LiB⁷⁺ at a bond length of 4, lowest δ state: finding a lower bound with a short, complete proof

An electron moves around two fixed nuclei on the z axis: A, of charge 5, at z = −2, and B, of charge 3, at z = 2. The boron nucleus is A, not B. The electron's distances are a from A and b from B. E is the lowest level with angular momentum 2 about the z axis. In atomic units, without the constant Coulomb energy between A and B,
  H = −∇²/2 + V, with V = −5/a − 3/b.
A large variational calculation gives a computed E, which guides the searches but is not used in the proofs. The task is to prove a lower bound without a basis set, and to find an upper bound.

Use the prolate spheroidal coordinates λ = (a + b)/4 and μ = (a − b)/4, and let p = λ² − μ², so that λ ≥ 1, −1 ≤ μ ≤ 1 and V = μ/p − 4λ/p. The lowest state is unique and has no nodes beyond those that its symmetry forces, so it is χ times a function of λ and μ, where χ = (x + iy)². As ∇²χ = 0, ∇²(χf) = χΔf, where Δf = ∇²f + 2∇χ·∇f/χ. Then
  |∇λ|² = (λ² − 1)/(4p), |∇μ|² = (1 − μ²)/(4p), ∇λ·∇μ = 0, Δλ = 3λ/(2p), Δμ = −3μ/(2p).

The local energy of φ = χ exp(−S) is
  W = Hφ/φ = V + ΔS/2 − |∇S|²/2.
For any state ψ of this form, integration by parts gives ⟨ψ|H − W|ψ⟩ = ∫|∇ψ − ψ∇φ/φ|²/2 ≥ 0, so E ≥ inf W (Barta's inequality). Here S must be finite inside the region. It may have cusps, but no kink across a surface, which would add a delta function to W. To be checked by hand, the proof must be short, so allow at most 25 terms in the numerator of W minus a constant, as one fraction in λ and μ. Limits are for ε → 0⁺. Proved bounds are rounded outwards, the window comes from the printed bounds, and its percentage is rounded up.

A beam search adds simple terms to S one at a time, within that limit, with constants sized from the variational calculation. At each step it keeps up to three forms of S, judged by their gap to the computed E and the length of the numerator, and in all it tries about 80. The steps below retrace the start of the winning form, and show in hindsight that all but the last fall short of the final bound. Each new term is compared with others that are picked afterwards, from those that do clearly worse, or from the best few of those that are too long for the search.

Start with S = αλ + βμ, for which
  W = −α²(λ² − 1)/(8p) − β²(1 − μ²)/(8p) + (3α − 16)λ/(4p) + (4 − 3β)μ/(4p).
A search over simple configurations finds a few that bound inf W from above.
  At λ = 1, μ = ε − 1 (at A), εW tends to C₁ = 3α/8 + 3β/8 − 5/2, which must not be negative.
  At λ = 1.5, μ = 1 (on the axis, 1.0 from B), W is W₁ = −α²/8 + 9α/10 − 3β/5 − 4.
So inf W ≤ W₁ + 8C₁/5 = −α²/8 + 3α/2 − 8 = −7/2 − (α − 6)²/8. Whatever the coefficients, that is at most −3.5.

Some candidates for a term γf, with all the coefficients optimized (computed):
  f | terms in the numerator | best γ | inf W
  μ²/(0.5 + μ²) | 21 | −2.5 | −2.57
  ln(1 + λ² − μ²) | 22 | 3.0 | −2.34
  ln(2 + μ) | 11 | 7.2 | −2.26
  μ² | 7 | −0.97 | −2.17
Another candidate within the limit, 1/(2 − μ), does better at this step. But the winning form has f = μ², for which Δf = (1 − 7μ²)/(2p), so that S = αλ + βμ + γμ² and
  W = γ(1 − μ²)/(4p) − α²(λ² − 1)/(8p) + (3α − 16)λ/(4p) + (4 − 3β)μ/(4p) − 3γμ²/(2p) − (1 − μ²)(β + 2γμ)²/(8p).
A search over simple configurations finds a few that bound inf W from above.
  At λ = 1.5, μ = −2/3 (1.7 from A), W is W₁ = −9α²/104 − β²/26 + 4βγ/39 − 8γ²/117 + 81α/130 + 18β/65 − 19γ/65 − 48/13.
  At λ = 1.5, μ = 1 (on the axis, 1.0 from B), W is W₂ = −α²/8 + 9α/10 − 3β/5 − 6γ/5 − 4.
So inf W ≤ 26W₁/27 + W₂/27 = −19α²/216 − β²/27 + 8βγ/81 − 16γ²/243 + 19α/30 + 11β/45 − 44γ/135 − 100/27 = −5833/2700 − 19(5α − 18)²/5400 − (30β − 40γ − 99)²/24300. Whatever the coefficients, that is at most −2.16.

Some candidates for a term δf, with all the coefficients optimized (computed):
  f | terms in the numerator | best δ | inf W
  μ⁴/λ² | 18 | 0.031 | −2.170
  λμ² | 13 | no gain (meaning under about 1% of what is left to gain)
  μ³ | 9 | −0.24 | −2.126
  ln(5 + λ² − μ²) | 28 | 1.2 | −2.164
  μ⁴ | 10 | 0.21 | −2.158
Another candidate within the limit, 1/(2 − μ), does better at this step. But the winning form has f = μ³, for which Δf = 3(μ − 4μ³)/(2p), so that S = αλ + βμ + γμ² + δμ³.
The winning form has one more term, μ⁴, which raises inf W to about −2.120 (computed). But no short proof is found beyond this step, so stop here.
This step's optimum has α ≈ 3.70, β ≈ 2.04, γ ≈ −0.884 and δ ≈ −0.239. To leave room to round the coefficients, aim for E ≥ −2.13. The best bound proved along the way is E ≥ −2.121, with S = 369λ/100 + 43μ/20 − 83μ²/100 − 17μ³/50 − 2μ⁴/25, but its proof is not short enough to check by hand.

Round the coefficients to fractions one at a time, optimizing the rest again. Repeat with larger denominators, and keep the shortest proof found. With S = 3.7λ + 2.04μ − 0.89μ² − 0.24μ³,
  p(V + 2.13) = 2.13λ² − 4λ + μ − 2.13μ²
  pΔS/2 = 2.775λ − 0.2225 − 1.71μ + 1.5575μ² + 0.72μ³
  p|∇S|²/2 = 1.71125(λ² − 1) + 0.125(1 − μ²)(2.04 − 1.78μ − 0.72μ²)²
The variables separate, as p(W + 2.13) = F + G with
  F = 1.71125 − 1.225λ + 0.41875λ²
  G = −0.7427 + 0.1978μ − 0.08115μ² − 0.5082μ³ − 0.03595μ⁴ + 0.3204μ⁵ + 0.0648μ⁶
Numerically, F is lowest near λ = 1.46, at 0.8154, and G near μ = −0.51, at −0.8096. As p > 0, it is enough to prove F ≥ 0.812 and G ≥ −0.812.
Clearing the denominators of F,
  N = 4000(F − 0.812) = 3597 − 4900λ + 1675λ²
Put λ = 1 + w, with w ≥ 0. Then
  N = 372 − 1550w + 1675w²
Rounding each coefficient down gives N ≥ 2Q, where
  Q = 186 − 775w + 835w²
    Its terms come closest to cancelling near w = 0.47, so try simple squares, including some that are small there, and choose among them by linear programming:
    = 4(6 − 13w)² + 39(1 − 2w)² + 3 + 5w + 3w²
Clearing the denominators of G,
  M = 20000(0.812 + G) = 1386 + 3956μ − 1623μ² − 10164μ³ − 719μ⁴ + 6408μ⁵ + 1296μ⁶
Put μ = 1 − 2v, with 0 ≤ v ≤ 1. Then
  M = 540 − 14316v + 188364v² − 615680v³ + 812176v⁴ − 453888v⁵ + 82944v⁶
    Its terms come closest to cancelling near v = 0.76, so try simple squares, including some that are small there, and choose among them by linear programming:
    = 60(1 − v)(3 − 40v + 48v²)² + 5200v²(1 − v)²(3 − 4v)² + 1600v²(1 − v)(3 − 4v)² + 15v(4 − 7v²)² + 4v(1 + 64v⁵)(1 − v) + 4v(1 − v)²(95 + 62v + 39v² + 64v⁴) + 5v⁵
In the final forms, every term is a product of squares and of factors that are nonnegative in the allowed ranges, so W ≥ −2.13 everywhere, and E ≥ −2.13.

For an upper bound, try ψ = χP exp(−S), with S = αλ and P a polynomial. With the parameters optimized (computed), a constant polynomial gives −1.8729. Add up to three more terms, one at a time, for as long as each closes at least 5% of the gap to the computed E and leaves the working short.
For the first of them, 10 candidates are tried. The best, and a few of those that do clearly worse, would give:
  λμ²: −1.9056
  λμ: −1.9738
  λ³: −1.8732
  μ: −1.9826
  λ²: −1.8732
Keep μ.
The other nine are tried for the next term, and are listed in the same way:
  μ²: −2.0672
  λ³: −1.9826
  λ: −1.9826
Keep μ².
The other eight are tried for the next term, and are listed in the same way:
  μ³: −2.0960
  λμ²: −2.0672
  λ³: −2.0672
  λ²: −2.0672
  λμ: −2.0672
Keep μ³.

Take S = 11λ/3 and P = 2 − 4μ + 9μ² − 8μ³. By the variational principle E ≤ ⟨WP² + |∇P|²/2⟩/⟨P²⟩, where ⟨X⟩ is the mean of X with weight |χ|² exp(−2S). Here
  W = V + ΔS/2 − |∇S|²/2 = (121 − 90λ + 72μ − 121λ²)/(72p)
  P² = 4 − 16μ + 52μ² − 104μ³ + 145μ⁴ − 144μ⁵ + 64μ⁶
  |∇P|²/2 = (4 − 36μ + 125μ² − 180μ³ + 15μ⁴ + 216μ⁵ − 144μ⁶)/(2p)
The volume element times |χ|² is proportional to (1 − μ²)²(λ² − 1)²(λ² − μ²), with μ from −1 to 1 and λ from 1 to ∞. Every integrand is then a polynomial times exp(−kλ), and the integrals Aₙ of λⁿ exp(−kλ) obey Aₙ = A₀ + nAₙ₋₁/k.
With the exact means, ⟨P²⟩ ≈ 17.7109 and ⟨WP² + |∇P|²/2⟩ ≈ −37.1143, which proves E ≤ −2.0955.

Together, −2.13 ≤ E ≤ −2.0955, a window of 0.0345. The continuum for this symmetry starts at 0, so the state is bound, and the window is at most 1.7% of its binding energy.